From D towards DQG, one inequality at a time: xenon tetrafluoride (XeF₄), (4e, 4o)

The model geometry is planar D4h, with these bond lengths in Å: each Xe–F 1.92. H is the Coulomb Hamiltonian of 4 electrons in the 4 natural orbitals of a ¹Ag CASSCF/def2-SVP (core potential on Xe) solution, with 29 inner orbitals (8 ag, 2 b₁g, 2 b₂g, 3 b₃g, 5 b₁u, 5 b₂u, 4 b₃u) kept full. This finite model is defined by its integrals in double precision, and its lower bounds say nothing about the continuum.

Orbitals (D2h labels; main atomic weights):
1 (ag): nonbonding; F 2p 95%
2 (ag): σ*(Xe–F); F 2p 75%, Xe 5s 19%
3 (b₁u): σ*(Xe–F1, Xe–F2); Xe 5p 56%, F1/F2 2p 32%
4 (b₂u): σ*(Xe–F3, Xe–F4); Xe 5p 56%, F3/F4 2p 32%

The determinant Φ with occupations |2200⟩ lies at −725.3154 hartree. E is H's lowest singlet eigenvalue, in millihartree (mEh) from there, and −E will be called the correlation energy. Starting from the D lower bound, how much does each short violated inequality of type Q or G buy?

Energy bounds are rounded outwards (lower ones down, upper ones up). The gaps and percentages that follow come from the printed numbers.

⟨H⟩ is linear in the one- and two-electron density matrices (the moments), so its minimum under conditions that every state obeys is a lower bound, here certified in interval arithmetic. The minimizing moments are called the optimum. With annihilators a, occupations n = a†a and their total N, ⟨B†B⟩ ≥ 0 for any linear combination B of monomials aa (D), a†a† (Q) or a†a (G). The moments are spin-invariant, and obey the sum rules ⟨X(N − 4)⟩ = ⟨XS_z⟩ = 0 for X = 1 or a†a.

Full CI (8 ¹Ag functions) gives a state Ψ with the leading weights |2200⟩ 0.945, |1120⟩ 0.012, |1102⟩ 0.012, |2020⟩ 0.011, |2002⟩ 0.011, |0220⟩ 0.0038 and occupations 1.959, 1.929, 0.056, 0.056. Ψ proves E ≤ −55.4039 and is numerically exact, so a lower bound's gap to that is its own slack. D gives E ≥ −497.8, a gap of 798% of the correlation energy, and DQG gives E ≥ −55.4268 (0.041%, in 0.02 s). Each step below finds a few monomials that expose a violation in the last optimum, imposes the condition on all their combinations (a small block of its matrix), and minimizes again. Progress is given as a share of the way from D to DQG. Moments are uncertified, and those of the D optimum include the occupations 2.000, 1.998, 0.001, 0.001.

Step 1. The optimum violates G on orbitals 1 [nonbonding] and 2 [σ*(Xe–F)]. Take B₁ = a†₂↓a₁↓ and B₂ = a†₁↑a₂↑.
rounded mean of | Ψ | D
B₁†B₁ = n₁↓(1−n₂↓) = n₁↓ − n₁↓n₂↓ | 0.035 | 0.001
B₂†B₂ = (1−n₁↑)n₂↑ = n₂↑ − n₁↑n₂↑ | 0.020 | 0.000
B₁†B₂ = a†₁↓a₂↓a†₁↑a₂↑ = a†₁↑a†₁↓a₂↓a₂↑ | 0.013 | −1.499
In the last column B₂ has a mean square of about zero, which by Cauchy–Schwarz leaves no room for such a cross term. For B = B₁ + B₂, ⟨B†B⟩ = 0.001 + 0.000 − 2×1.499 = −2.997, against 0.081 in Ψ. Then E ≥ −188.0, up by 309.8, and 70% of the way.

Step 2. The optimum violates G on orbital 1 [nonbonding]. For B = a†₁↑a₁↓, B†B = (1−n₁↑)n₁↓ = n₁↓ − n₁↑n₁↓ has the mean 0.012 in Ψ, but −0.496 in that optimum. Then E ≥ −85.0, up by 103.0, and 93% of the way.

Step 3. The optimum violates G on orbitals 1 [nonbonding] and 2 [σ*(Xe–F)]. Take B₁ = a†₁↑a₁↓ and B₂ = a†₁↑a₂↓.
rounded mean of | Ψ | after step 2
B₁†B₁ = (1−n₁↑)n₁↓ = n₁↓ − n₁↑n₁↓ | 0.012 | 0.000
B₂†B₂ = (1−n₁↑)n₂↓ = n₂↓ − n₁↑n₂↓ | 0.008 | −0.015
B₁†B₂ = (1 − n₁↑)a†₁↓a₂↓ | 0.000 | 0.089
The last column's −0.015 for B₂ is already impossible, and the cross term makes it worse. For B = B₁ − B₂, ⟨B†B⟩ = 0.000 − 0.015 − 2×0.089 = −0.193, against 0.020 in Ψ. Then E ≥ −84.5, up by 0.5, and 93% of the way.

Step 4. The optimum violates G on orbitals 1 [nonbonding] and 2 [σ*(Xe–F)]. Take B₁ = a†₂↑a₁↓ and B₂ = a†₁↑a₂↓.
rounded mean of | Ψ | after step 3
B₁†B₁ = n₁↓(1−n₂↑) = n₁↓ − n₁↓n₂↑ | 0.023 | 0.028
B₂†B₂ = (1−n₁↑)n₂↓ = n₂↓ − n₁↑n₂↓ | 0.008 | 0.000
B₁†B₂ = a†₁↓a₂↑a†₁↑a₂↓ = −a†₁↑a†₁↓a₂↓a₂↑ | −0.013 | 0.039
In the last column B₂ has a mean square of about zero, which by Cauchy–Schwarz leaves no room for such a cross term. For B = B₁ − B₂, ⟨B†B⟩ = 0.028 + 0.000 − 2×0.039 = −0.050, against 0.057 in Ψ. Then E ≥ −79.0, up by 5.5, and 95% of the way.

Step 5. The optimum violates G on orbital 3 [σ*(Xe–F1, Xe–F2)]. For B = a†₃↑a₃↓, B†B = (1−n₃↑)n₃↓ = n₃↓ − n₃↑n₃↓ has the rounded mean 0.000 in Ψ, but −0.018 in that optimum. Then E ≥ −75.3, up by 3.7, and 96% of the way.

Step 6. The optimum violates G on orbital 4 [σ*(Xe–F3, Xe–F4)]. For B = a†₄↑a₄↓, B†B = (1−n₄↑)n₄↓ = n₄↓ − n₄↑n₄↓ has the rounded mean 0.000 in Ψ, but −0.018 in that optimum. Then E ≥ −71.3, up by 4.0, and 96% of the way.

Step 7. The optimum violates Q on orbitals 1 [nonbonding], 2 [σ*(Xe–F)] and 3 [σ*(Xe–F1, Xe–F2)]. Take B₁ = a†₃↑a†₃↓, B₂ = a†₂↑a†₂↓ and B₃ = a†₁↑a†₁↓.
rounded mean of | Ψ | after step 6
B₁†B₁ = (1−n₃↑)(1−n₃↓) = 1 − n₃↑ − n₃↓ + n₃↑n₃↓ | 0.972 | 0.957
B₂†B₂ = (1−n₂↑)(1−n₂↓) = 1 − n₂↑ − n₂↓ + n₂↑n₂↓ | 0.023 | 0.064
B₃†B₃ = (1−n₁↑)(1−n₁↓) = 1 − n₁↑ − n₁↓ + n₁↑n₁↓ | 0.008 | 0.023
B₁†B₂ = a₃↓a₃↑a†₂↑a†₂↓ = a†₂↑a†₂↓a₃↓a₃↑ | −0.105 | −0.111
B₁†B₃ = a₃↓a₃↑a†₁↑a†₁↓ = a†₁↑a†₁↓a₃↓a₃↑ | −0.063 | −0.093
B₂†B₃ = a₂↓a₂↑a†₁↑a†₁↓ = a†₁↑a†₁↓a₂↓a₂↑ | 0.013 | −0.038
For B = B₁ + 3B₂ + 4B₃, the last column gives ⟨B†B⟩ = 0.957 + 9×0.064 + 16×0.023 − 6×0.111 − 8×0.093 − 24×0.038 = −0.421, against 0.485 in Ψ. Then E ≥ −67.7, up by 3.6, and 97% of the way.

Step 8. The optimum violates G on orbital 2 [σ*(Xe–F)]. For B = a†₂↑a₂↓, B†B = (1−n₂↑)n₂↓ = n₂↓ − n₂↑n₂↓ has the mean 0.012 in Ψ, but −0.010 in that optimum. Then E ≥ −67.5, up by 0.2, and 97% of the way.

Step 9. The optimum violates Q on orbitals 1 [nonbonding], 2 [σ*(Xe–F)] and 3 [σ*(Xe–F1, Xe–F2)]. Take B₁ = a†₃↑a†₃↓ and B₂ = a†₁↑a†₂↓.
rounded mean of | Ψ | after step 8
B₁†B₁ = (1−n₃↑)(1−n₃↓) = 1 − n₃↑ − n₃↓ + n₃↑n₃↓ | 0.972 | 0.964
B₂†B₂ = (1−n₁↑)(1−n₂↓) = 1 − n₁↑ − n₂↓ + n₁↑n₂↓ | 0.013 | 0.000
B₁†B₂ = a₃↓a₃↑a†₁↑a†₂↓ = a†₁↑a†₂↓a₃↓a₃↑ | −0.078 | −0.098
In the last column B₂ has a mean square of about zero, which by Cauchy–Schwarz leaves no room for such a cross term. For B = B₁ + 7B₂, ⟨B†B⟩ = 0.964 + 49×0.000 − 14×0.098 = −0.408, against 0.517 in Ψ. Then E ≥ −66.7, up by 0.8, and 97% of the way.

Step 10. The optimum violates Q on orbitals 1 [nonbonding], 2 [σ*(Xe–F)] and 4 [σ*(Xe–F3, Xe–F4)]. Take B₁ = a†₄↑a†₄↓, B₂ = a†₁↑a†₂↓ and B₃ = a†₁↓a†₂↑.
rounded mean of | Ψ | after step 9
B₁†B₁ = (1−n₄↑)(1−n₄↓) = 1 − n₄↑ − n₄↓ + n₄↑n₄↓ | 0.972 | 0.955
B₂†B₂ = (1−n₁↑)(1−n₂↓) = 1 − n₁↑ − n₂↓ + n₁↑n₂↓ | 0.013 | 0.009
B₃†B₃ = (1−n₁↓)(1−n₂↑) = 1 − n₁↓ − n₂↑ + n₁↓n₂↑ | 0.013 | 0.009
B₁†B₂ = a₄↓a₄↑a†₁↑a†₂↓ = a†₁↑a†₂↓a₄↓a₄↑ | 0.078 | 0.099
B₁†B₃ = a₄↓a₄↑a†₁↓a†₂↑ = a†₁↓a†₂↑a₄↓a₄↑ | −0.078 | −0.099
B₂†B₃ = a₂↓a₁↑a†₁↓a†₂↑ = a†₁↓a†₂↑a₂↓a₁↑ | −0.012 | 0.003
For B = B₁ − 4B₂ + 4B₃, the last column gives ⟨B†B⟩ = 0.955 + 16×0.009 + 16×0.009 − 8×0.099 − 8×0.099 − 32×0.003 = −0.437, against 0.524 in Ψ. Then E ≥ −66.2, up by 0.5, and 98% of the way.

Some later steps, taken in the same way:
step | type | the block's lowest eigenvalue | E ≥ | of the way | gap over −E
15 | G | −0.0054 | −63.3 | 98% | 14%
20 | G | −0.00069 | −61.5 | 99% | 11%
27 | Q | −0.000011 | −61.5 | 99% | 11%

At step 10, withdrawing the block of step 1, 2, 3, 4, 5, 6, 7, 8, 9 or 10 would cost under 0.1, under 0.1, 1.0, under 0.1, 6.1, 7.5, 2.2, under 0.1, 0.1 or 0.5 mEh. After step 27 the search finds nothing more to add. After step 27, the whole matrices still have an eigenvalue of −0.017 in Q and −0.015 in G.